Coupled CH₃ and CD₃ tops in dimethylamine

In dimethylamine (SMILES CNC), top 1 is a CH₃ on N and top 2 a CD₃ on N. Let φᵢ be top i's angle from the potential's minimum, right-handed about the bond that points out to it. With pᵢ = −i∂/∂φᵢ, yᵢ = 1 − cos 3φᵢ and sᵢ = sin 3φᵢ, the model on the torus is, in cm⁻¹,

H = 6.39p₁² + 3.89p₂² − 2.05p₁p₂ + 601y₁ + 601y₂ − 26y₁y₂ + 8s₁s₂.

The potential was fitted to MP2/def2-TZVPP energies of relaxed structures (rms error 8 cm⁻¹), and the kinetic terms come from the moments of inertia; the rounded numbers define H. Each pᵢ is conserved modulo 3. Let E(σ₁,σ₂) be the lowest level with pᵢ ≡ σᵢ, and bound E(0,0), E(1,0), E(0,1), E(1,1) and E(1,−1) well enough to order them. All claims are about this model, not about experiment.

Bounds, including derived ones and the separated tops' levels, are rounded outwards (lower ones down, upper ones up), unless marked ≈. The percentage comes from the printed numbers.

First separate the tops, using −2.05p₁p₂ ≥ −1.025(p₁² + p₂²), −26y₁y₂ ≥ −13(y₁² + y₂²) and 8s₁s₂ ≥ −4(s₁² + s₂²), with y² = 2y − s². Then H ≥ h₁ + h₂, with h₁ = 5.365p₁² + 575y₁ + 9s₁² and h₂ = 2.865p₂² + 575y₂ + 9s₂². Plane waves with a bounded tail give their two lowest levels from below: h₁ has 116.288 and 341.756 for σ = 0, and 116.288 and 341.755 for σ = ±1; h₂ has 85.652 and 253.246 for σ = 0, and 85.652 and 253.246 for σ = ±1. The sum of the two tops' lowest levels bounds a sector's lowest level. The smaller sum with one top excited, β, bounds its next level.

In every sector the separable bound is 201.94, and β = 369.534.

Against the upper bound E(0,0) ≤ 226.530950 found below, this is 24.6 too low (11% of E(0,0), in 400 ms), whereas the product state closest to the last Ritz vector below gives E(0,0) ≤ 227.9, 1.4 higher. Switching on one coupling at a time (uncertified), −2.05p₁p₂ moves the level by −1.2 and leaves a slack of 23; −26y₁y₂ moves the level by −0.24 and leaves a slack of 0.48; 8s₁s₂ moves the level by −0.0040 and leaves a slack of 1.3.

In waves with pᵢ = σᵢ + 3kᵢ, the diagonal is the kinetic energy plus 1176, and the elements for a step in (p₁, p₂) are −287.5 for ±(3, 0), −287.5 for ±(0, 3), −8.5 for ±(3, 3) and −4.5 for ±(3, −3). Keep |kᵢ| ≤ M. The Ritz vector's mean and variance, evaluated exactly, go into Temple's inequality with β. In the table it first beats the separable bound at M = 3, where it is 229.65 − 2944.2/(369.534 − 229.65) ≈ 208.6 for E(0,0). Differences between sectors are taken before the levels' bounds are rounded.

M | E(0,0) | E(1,0) − E(0,0) | E(0,1) − E(0,0) | E(1,1) − E(1,−1) | time
1 | no bound | no bound | no bound | no bound | 7 ms
2 | [91, 255] | [−171, 165] | [−167, 165] | [−178, 181] | 20 ms
3 | [208, 230] | [−23, 22] | [−23, 22] | [−26, 26] | 30 ms
4 | [224.8, 226.8] | [−2.1, 1.9] | [−2.3, 2.0] | [−2.6, 2.6] | 50 ms
5 | [226.444, 226.540] | [−0.11, 0.10] | [−0.14, 0.10] | [−0.16, 0.16] | 70 ms
6 | [226.5282, 226.5312] | [−0.0031, 0.0030] | [−0.0050, 0.0031] | [−0.006, 0.006] | 100 ms
7 | [226.530896, 226.530954] | [−4×10⁻⁵, 8×10⁻⁵] | [−0.00012, 0.00007] | [−0.00012, 0.00012] | 200 ms
8 | [226.530949, 226.530950] | [2.14×10⁻⁵, 2.30×10⁻⁵] | [−1.6×10⁻⁶, 0.9×10⁻⁶] | [−1.8×10⁻⁶, 1.8×10⁻⁶] | 200 ms
9 | [226.530949, 226.530950] | [2.2216×10⁻⁵, 2.2230×10⁻⁵] | [0.85×10⁻⁷, 1.09×10⁻⁷] | [−1.7×10⁻⁸, 1.7×10⁻⁸] | 300 ms
10 | [226.530949, 226.530950] | [2.2222×10⁻⁵, 2.2223×10⁻⁵] | [1.0178×10⁻⁷, 1.0194×10⁻⁷] | [−1.2×10⁻¹⁰, 1.2×10⁻¹⁰] | 400 ms
11 | [226.530949, 226.530950] | [2.2222×10⁻⁵, 2.2223×10⁻⁵] | [1.0189×10⁻⁷, 1.0190×10⁻⁷] | [−1.5×10⁻¹², −0.3×10⁻¹²] | 400 ms
12 | [226.530949, 226.530950] | [2.2222×10⁻⁵, 2.2223×10⁻⁵] | [1.0189×10⁻⁷, 1.0190×10⁻⁷] | [−9.125×10⁻¹³, −9.088×10⁻¹³] | 700 ms
13 | [226.530949, 226.530950] | [2.2222×10⁻⁵, 2.2223×10⁻⁵] | [1.0189×10⁻⁷, 1.0190×10⁻⁷] | [−9.1065×10⁻¹³, −9.1063×10⁻¹³] | 800 ms

The sign of E(1,0) − E(0,0) is fixed at M = 8, the sign of E(0,1) − E(0,0) is fixed at M = 9 and the sign of E(1,1) − E(1,−1) is fixed at M = 11. The last row's bounds also put E(1,0) − E(0,1) in [2.2120×10⁻⁵, 2.2121×10⁻⁵] and E(1,1) − E(1,0) in [1.0189×10⁻⁷, 1.0190×10⁻⁷], so the order in dimethylamine is E(0,0) < E(0,1) < E(1,0) < E(1,1) < E(1,−1). The splitting E(1,0) − E(0,0) is 666.19 to 666.23 kHz. For independent tops the splittings would add; here the mean of E(1,±1) departs from that by an amount in [−1.29×10⁻¹², −1.28×10⁻¹²]. Alone, and uncertified, −2.05p₁p₂ would make E(1,1) − E(1,−1) equal to −5.7×10⁻¹³, and 8s₁s₂ to −7.4×10⁻¹⁹.

Gaps and ratios use the printed bounds unless stated. Intermediate decimals and uncertified values are each rounded from full precision. The conclusions use the row M = 13.